Bazley against Temple for masses 3/2, 1 and 50 and charges −3/4, −1 and 6

In the 3D continuum (ħ = 1), three particles with masses 3/2, 1 and 50 and charges −3/4, −1 and 6 have
H = p₁²/3 + p₂²/2 + p₃²/100 + 3/(4r₁₂) − 9/(2r₁₃) − 6/r₂₃.
E is the bottom of the spectrum at zero total momentum.

Final and intermediate bounds are rounded outwards (lower ones down, upper ones up), with the masses around a fixed centre rounded up. Gaps come from the printed bounds.

1. Bazley's projection. Since p₃² = (p₁ + p₂)² = p₁²/10 − p₂²/9 + (10/9)(0.9p₁ + p₂)², the kinetic energy is at least that of masses 1.50 and 1.01 around a fixed centre. Without 3/(4r₁₂) the ground state is exp(−27r₁₃/4 − 6.06r₂₃), at −243/16 − 18.18 = −33.3675, and the next level is 729/64 higher. That alone gives E ≥ −33.368. The bare ground state has ⟨r₁₂⟩ = 3/(27/2) + 3/12.12 − (3·(27/4)² + 7·(27/4)·6.06 + 3·6.06²)/(2·12.81³) ≤ 0.3430, so by Cauchy–Schwarz 3/(4r₁₂) is at least (3/4)/0.3430 times its projector. That lifts this one state and leaves the next level where it is.
E ≥ −33.3675 + min((3/4)/0.3430, 729/64) ≥ −31.181. It also shows that H's second level is at least −21.977.

2. Unscreened exponents. For ψ = exp(−6.55r₁₃ − 5.88r₂₃),
Hψ/ψ = −97088407/3000000 − 7/(3000r₁₃) − 0.0024/r₂₃ + 3/(4r₁₂) − 0.77028·cos θ, with θ the angle at 3.
1/r₁₃ has mean and standard deviation 6.55, and 1/r₂₃ has 5.88; cos θ has mean 0 and variance 1/3. These are independent. Particle 2's cloud has the potential 1/r − (5.88 + 1/r)e^(−11.76r), and ⟨1/r₁₂²⟩ = ∫k dk/((1 + k²/171.61)(1 + k²/138.2976))².
⟨1/r₁₂⟩ = 6.55·5.88·(6.55² + 3·6.55·5.88 + 5.88²)/12.43³ ≈ 3.87084
⟨1/r₁₂²⟩ = 2·38.514²·77.4769/8.3281² − 8·38.514⁴·ln(6.55/5.88)/8.3281³ ≈ 25.5865, so Var(1/r₁₂) ≈ 10.603
⟨1/(r₁₂r₁₃)⟩ = 6.55²·5.88·18.31/12.43² ≈ 29.8955, so their covariance is about 4.5415
⟨1/(r₁₂r₂₃)⟩ = 5.88²·6.55·18.98/12.43² ≈ 27.8195, so their covariance is about 5.0590
⟨cos θ/r₁₂⟩ = 38.514²/12.43³ ≈ 0.77237
H's mean is −97088407/3000000 − (7/3000)·6.55 − 0.0024·5.88 + (3/4)·3.87084, between −29.490 and −29.489, so E ≤ −29.489. Its variance, about ((7/3000)·6.55)² + (0.0024·5.88)² + 0.77028²/3 + (9/16)·10.603 − 0.0035·4.5415 − 0.0036·5.0590 − 1.15542·0.77237, is at most 5.236.
Temple's inequality, mean − variance/(second level − mean), gives E ≥ −29.490 − 5.236/(29.489 − 21.977) ≥ −30.188.

3. Screened exponents. For ψ = exp(−6.3r₁₃ − 5.6r₂₃),
Hψ/ψ = −29.6205 − 0.174/r₁₃ − 0.288/r₂₃ + 3/(4r₁₂) − 0.7056·cos θ.
1/r₁₃ has mean and standard deviation 6.3, and 1/r₂₃ has 5.6.
⟨1/r₁₂⟩ = 6.3·5.6·(6.3² + 3·6.3·5.6 + 5.6²)/11.9³ ≈ 3.7033177
⟨1/r₁₂²⟩ = 2·35.28²·71.05/8.33² − 8·35.28⁴·ln(6.3/5.6)/8.33³ ≈ 23.422387, so Var(1/r₁₂) ≈ 9.7078
⟨1/(r₁₂r₁₃)⟩ = 6.3²·5.6·17.5/11.9² ≈ 27.467128, so their covariance is about 4.1362
⟨1/(r₁₂r₂₃)⟩ = 5.6²·6.3·18.2/11.9² ≈ 25.391834, so their covariance is about 4.6533
⟨cos θ/r₁₂⟩ = 35.28²/11.9³ ≈ 0.73861
H's mean is −29.6205 − 0.174·6.3 − 0.288·5.6 + (3/4)·3.7033177, between −29.553 and −29.552, so E ≤ −29.552. Its variance, about (0.174·6.3)² + (0.288·5.6)² + 0.7056²/3 + (9/16)·9.7078 − 0.261·4.1362 − 0.432·4.6533 − 1.0584·0.73861, is at most 5.558.
Temple's inequality gives E ≥ −29.553 − 5.558/(29.552 − 21.977) ≥ −30.287.

4. Retuned exponents, aimed at Temple's bound. For ψ = exp(−6.45r₁₃ − 5.8r₂₃),
Hψ/ψ = −31.439925 − 0.071/r₁₃ − 0.084/r₂₃ + 3/(4r₁₂) − 0.7482·cos θ.
1/r₁₃ has mean and standard deviation 6.45, and 1/r₂₃ has 5.8.
⟨1/r₁₂⟩ = 6.45·5.8·(6.45² + 3·6.45·5.8 + 5.8²)/12.25³ ≈ 3.81520
⟨1/r₁₂²⟩ = 2·37.41²·75.2425/7.9625² − 8·37.41⁴·ln(6.45/5.8)/7.9625³ ≈ 24.8558, so Var(1/r₁₂) ≈ 10.300
⟨1/(r₁₂r₁₃)⟩ = 6.45²·5.8·18.05/12.25² ≈ 29.0237, so their covariance is about 4.4157
⟨1/(r₁₂r₂₃)⟩ = 5.8²·6.45·18.7/12.25² ≈ 27.0387, so their covariance is about 4.9105
⟨cos θ/r₁₂⟩ = 37.41²/12.25³ ≈ 0.76132
H's mean is −31.439925 − 0.071·6.45 − 0.084·5.8 + (3/4)·3.81520, between −29.524 and −29.523, so E ≤ −29.523. Its variance, about (0.071·6.45)² + (0.084·5.8)² + 0.7482²/3 + (9/16)·10.300 − 0.1065·4.4157 − 0.126·4.9105 − 1.1223·0.76132, is at most 4.485.
Temple's inequality gives E ≥ −29.524 − 4.485/(29.523 − 21.977) ≥ −30.119.

Result: −30.119 ≤ E ≤ −29.552. Relative to the trial state's total binding, 29.552, the gaps are 12.9% (no repulsion), 5.5% (Bazley), 2.2% (Temple, unscreened exponents), 2.5% (Temple, screened exponents) and 1.9% (Temple, retuned exponents). A large basis gives −29.582 (uncertified), 0.537 above the lower bound and 0.03 below the upper. By Eckart's inequality, the ground state's weight in exp(−6.3r₁₃ − 5.6r₂₃) is at least (29.552 − 21.977)/(30.119 − 21.977) ≥ 0.930.

Second case. Three particles with masses 3/2, 1 and 50 and charges −3/2, −1 and 6 have
H = p₁²/3 + p₂²/2 + p₃²/100 + 3/(2r₁₂) − 9/r₁₃ − 6/r₂₃.

1. Bazley's projection. Since p₃² = (p₁ + p₂)² = p₁²/2 − p₂² + 2((1/2)p₁ + p₂)², the kinetic energy is at least that of masses 1.48 and 1.03 around a fixed centre. Without 3/(2r₁₂) the ground state is exp(−13.32r₁₃ − 6.18r₂₃), at −59.94 − 18.54 = −78.48, and the next level is 13.905 higher. That alone gives E ≥ −78.48. The bare ground state has ⟨r₁₂⟩ = 3/26.64 + 3/12.36 − (3·13.32² + 7·13.32·6.18 + 3·6.18²)/(2·(39/2)³) ≤ 0.2729, so by Cauchy–Schwarz 3/(2r₁₂) is at least (3/2)/0.2729 times its projector.
E ≥ −78.48 + min((3/2)/0.2729, 13.905) ≥ −72.984. It also shows that H's second level is at least −64.575.

2. Unscreened exponents. For ψ = exp(−13.1r₁₃ − 5.88r₂₃),
Hψ/ψ = −57414283/750000 − 7/(1500r₁₃) − 0.0024/r₂₃ + 3/(2r₁₂) − 1.54056·cos θ, with θ the angle at 3.
1/r₁₃ has mean and standard deviation 13.1, and 1/r₂₃ has 5.88; cos θ has mean 0 and variance 1/3. These are independent. Particle 2's cloud has the potential 1/r − (5.88 + 1/r)e^(−11.76r), and ⟨1/r₁₂²⟩ = ∫k dk/((1 + k²/686.44)(1 + k²/138.2976))².
⟨1/r₁₂⟩ = 13.1·5.88·(13.1² + 3·13.1·5.88 + 5.88²)/18.98³ ≈ 4.9261552
⟨1/r₁₂²⟩ = 2·77.028²·206.1844/137.0356² − 8·77.028⁴·ln(13.1/5.88)/137.0356³ ≈ 42.622384, so Var(1/r₁₂) ≈ 18.3554
⟨1/(r₁₂r₁₃)⟩ = 13.1²·5.88·24.86/18.98² ≈ 69.635168, so their covariance is about 5.10253
⟨1/(r₁₂r₂₃)⟩ = 5.88²·13.1·32.08/18.98² ≈ 40.333684, so their covariance is about 11.3679
⟨cos θ/r₁₂⟩ = 77.028²/18.98³ ≈ 0.867778
H's mean is −57414283/750000 − (7/1500)·13.1 − 0.0024·5.88 + (3/2)·4.9261552, between −69.239 and −69.238, so E ≤ −69.238. Its variance, about ((7/1500)·13.1)² + (0.0024·5.88)² + 1.54056²/3 + (9/4)·18.3554 − 0.014·5.10253 − 0.0072·11.3679 − 4.62168·0.867778, is at most 37.94.
Temple's inequality, mean − variance/(second level − mean), gives E ≥ −69.239 − 37.94/(69.238 − 64.575) ≥ −77.376.

3. Screened exponents. For ψ = exp(−13r₁₃ − 5r₂₃),
Hψ/ψ = −5308/75 − 11/(150r₁₃) − 0.9/r₂₃ + 3/(2r₁₂) − 1.3·cos θ.
1/r₁₃ has mean and standard deviation 13, and 1/r₂₃ has 5.
⟨1/r₁₂⟩ = 13·5·(13² + 3·13·5 + 5²)/18³ ≈ 4.33556
⟨1/r₁₂²⟩ = 2·65²·194/144² − 8·65⁴·ln(13/5)/144³ ≈ 33.3583, so Var(1/r₁₂) ≈ 14.561
⟨1/(r₁₂r₁₃)⟩ = 13²·5·23/18² ≈ 59.9846, so their covariance is about 3.6223
⟨1/(r₁₂r₂₃)⟩ = 5²·13·31/18² ≈ 31.0957, so their covariance is about 9.4179
⟨cos θ/r₁₂⟩ = 65²/18³ ≈ 0.72445
H's mean is −5308/75 − (11/150)·13 − 0.9·5 + (3/2)·4.33556, between −69.724 and −69.723, so E ≤ −69.723. Its variance, about ((11/150)·13)² + (0.9·5)² + 1.3²/3 + (9/4)·14.561 − 0.22·3.6223 − 2.7·9.4179 − 3.9·0.72445, is at most 25.44.
Temple's inequality gives E ≥ −69.724 − 25.44/(69.723 − 64.575) ≥ −74.666.

4. Retuned exponents, aimed at Temple's bound. For ψ = exp(−13.06r₁₃ − 5.2r₂₃),
Hψ/ψ = −54262927/750000 − 241/(7500r₁₃) − 0.696/r₂₃ + 3/(2r₁₂) − 1.35824·cos θ.
1/r₁₃ has mean and standard deviation 13.06, and 1/r₂₃ has 5.2.
⟨1/r₁₂⟩ = 13.06·5.2·(13.06² + 3·13.06·5.2 + 5.2²)/18.26³ ≈ 4.476682
⟨1/r₁₂²⟩ = 2·67.912²·197.6036/143.5236² − 8·67.912⁴·ln(13.06/5.2)/143.5236³ ≈ 35.48037, so Var(1/r₁₂) ≈ 15.440
⟨1/(r₁₂r₁₃)⟩ = 13.06²·5.2·23.46/18.26² ≈ 62.40454, so their covariance is about 3.9391
⟨1/(r₁₂r₂₃)⟩ = 5.2²·13.06·31.32/18.26² ≈ 33.17188, so their covariance is about 9.8931
⟨cos θ/r₁₂⟩ = 67.912²/18.26³ ≈ 0.75751
H's mean is −54262927/750000 − (241/7500)·13.06 − 0.696·5.2 + (3/2)·4.476682, between −69.675 and −69.674, so E ≤ −69.674. Its variance, about ((241/7500)·13.06)² + (0.696·5.2)² + 1.35824²/3 + (9/4)·15.440 − 0.0964·3.9391 − 2.088·9.8931 − 4.07472·0.75751, is at most 24.51.
Temple's inequality gives E ≥ −69.675 − 24.51/(69.674 − 64.575) ≥ −74.482.

Result: −72.984 ≤ E ≤ −69.723. Relative to the trial state's total binding, 69.723, the gaps are 12.6% (no repulsion), 4.7% (Bazley), 11.0% (Temple, unscreened exponents), 7.1% (Temple, screened exponents) and 6.8% (Temple, retuned exponents). A large basis gives −69.800 (uncertified). By Eckart's inequality, the ground state's weight in exp(−13r₁₃ − 5r₂₃) is at least (69.723 − 64.575)/(72.984 − 64.575) ≥ 0.61.